Temple and Schur bounds for Mn₄Cu as a four-armed star

Sites 1, 2, 3, 4 are Mn²⁺ (s = 5/2); site 5 is Cu²⁺ (s = 1/2). H = Σ J Sᵢ·Sⱼ over 4 bonds (model values, cm⁻¹):
J = 30 on 1–5
J = 4 on 1–3, 1–4
J = 3 on 1–2
Bound E(S), the lowest energy of total spin S, and find the ground state's spin.

Bounds are rounded outwards (lower ones down, upper ones up), and the squared elements w and the terms of Schur's sum are rounded up. Errors and differences come from the printed numbers.

With S(…) summing spins, H is H₀ = 30 S₁·S₅ + 4 S(1,5)·S(2,3,4) plus V = −S₁·S₂ − 4 S₂·S₅ − 4 S₃·S₅ − 4 S₄·S₅. If S(1,5), S(2,4) and S(2,3,4) have spins a, b and c, H₀ has Kambe's levels ε = 13 a(a+1) − 2 c(c+1) + 2 S(S+1) − 142.5. Piece by piece,
  −S₁·S₂ ≥ −(5/2)×(5/2) = −6.25
  −4 S₂·S₅ ≥ −4×(5/2)×(1/2) = −5
  −4 S₃·S₅ ≥ −4×(5/2)×(1/2) = −5
  −4 S₄·S₅ ≥ −4×(5/2)×(1/2) = −5
So V ≥ −6.25 − 5 − 5 − 5 = −21.25.

By Weyl, a sector's nth level is at least its nth ε − 21.25; ρ is this bound for n = 2. Its first Kambe state has ⟨H⟩ = η ≥ E, where each bond of V adds J × projection factors × the dot product of the groups it joins. V's squared elements w to other states follow from 6j symbols, and only nonzero ones are listed. Temple gives E ≥ η − Σw/(ρ − η) if η < ρ. The Schur complement gives E ≥ L if L < ρ and Σ w/(ε − 21.25 − L) ≤ η − L.

S = 11/2, 36 multiplets: (a, b, c) = (2, 5, 15/2) at ε = −120.5, (2, 4, 13/2) at −90.5, (2, 5, 13/2) at −90.5, (2, 3, 11/2) at −64.5, …
  η = −120.5 − 1×(7/6)×(1/3)×(−17) − 4×(1/3)×(−1/6)×(−17) − 4×(1/3)×(−1/6)×(−17) − 4×(1/3)×(−1/6)×(−17) = −1127/9, between −125.2223 and −125.2222, and ρ = −111.75.
  To (2, 4, 13/2) at −90.5: w = (−7×1 + 4 − 4)²×11/189 < 2.852
  To (2, 5, 13/2) at −90.5: w = (−7×1 + 4 − 2×4 + 4)²×11/567 < 0.9507
  To (3, 5, 15/2) at −42.5: w = (−1 + 4 + 4 + 4)²×935/1296 < 87.3
  To (3, 4, 13/2) at −12.5: w = (−1 + 4 − 4)²×55/3024 < 0.01819
  To (3, 5, 13/2) at −12.5: w = (−1 + 4 − 2×4 + 4)²×55/9072 < 0.006063
  Temple: E ≥ −125.2223 − 91.126953/13.4722 ≥ −131.987.
  Schur: L = −126.858 works, as 2.852/15.108 + 0.9507/15.108 + 87.3/63.108 + 0.01819/93.108 + 0.006063/93.108 ≤ 0.1888 + 0.063 + 1.3834 + 0.0002 + 0.0001 = 1.6355 ≤ 1.6357.

S = 9/2, 45 multiplets: (a, b, c) = (2, 4, 13/2) at ε = −112.5, (2, 5, 13/2) at −112.5, (2, 3, 11/2) at −86.5, (2, 4, 11/2) at −86.5, …
  η = −112.5 − 1×(7/6)×(4/13)×(−15) − 4×(4/13)×(−1/6)×(−15) − 4×(5/13)×(−1/6)×(−15) − 4×(4/13)×(−1/6)×(−15) = −3045/26, between −117.1154 and −117.1153. The lowest ε is degenerate, so Weyl's E ≥ −133.75 stands.

S = 7/2, 48 multiplets: (a, b, c) = (2, 3, 11/2) at ε = −104.5, (2, 4, 11/2) at −104.5, (2, 5, 11/2) at −104.5, (2, 2, 9/2) at −82.5, …
  η = −104.5 − 1×(7/6)×(3/11)×(−13) − 4×(3/11)×(−1/6)×(−13) − 4×(5/11)×(−1/6)×(−13) − 4×(3/11)×(−1/6)×(−13) = −3598/33, between −109.0304 and −109.0303. The lowest ε is degenerate, so Weyl's E ≥ −125.75 stands.

S = 5/2, 45 multiplets: (a, b, c) = (2, 2, 9/2) at ε = −96.5, (2, 3, 9/2) at −96.5, (2, 4, 9/2) at −96.5, (2, 5, 9/2) at −96.5, …
  η = −96.5 − 1×(7/6)×(2/9)×(−11) − 4×(2/9)×(−1/6)×(−11) − 4×(5/9)×(−1/6)×(−11) − 4×(2/9)×(−1/6)×(−11) = −5453/54, between −100.9815 and −100.9814. The lowest ε is degenerate, so Weyl's E ≥ −117.75 stands.

Diagonalization certifies −126.1909 ≤ E(11/2) ≤ −126.1908. Errors from that upper end, relative to η − E ≈ −125.2222 + 126.1908 = 0.9686, with Schur and Ritz keeping the lowest Kambe states exactly:
  Weyl: ≥ −141.75 (1606%)
  Temple: ≥ −131.987 (598%)
  1 state: ≥ −126.858 (69%), ≤ −125.2222 (100%)
  3 states: ≥ −126.719 (55%), ≤ −125.342 (88%)
  6 states: ≥ −126.718 (54%), ≤ −125.343 (88%)
  11 to 16 states: ≥ −126.1938 (0.31%), ≤ −126.1827 (0.84%)
Second-order perturbation theory, −125.2222 − 2.852/30 − 0.9507/30 − 87.3/78 − 0.01819/108 − 0.006063/108 ≈ −126.468, is too low by 29% of η − E.

For other spins Weyl gives E(13/2) ≥ −115.75 from (2, 5, 15/2), E(3/2) ≥ −109.75 from (2, 1, 7/2), E(1/2) ≥ −101.75 from (2, 0, 5/2), and no less for the rest. That leaves S = 9/2 and 11/2 open. With every sector diagonalized, E(11/2) ≤ −126.1908 and any other spin has E ≥ −118.4498, so 11/2 is lowest, by at least 7.741 cm⁻¹.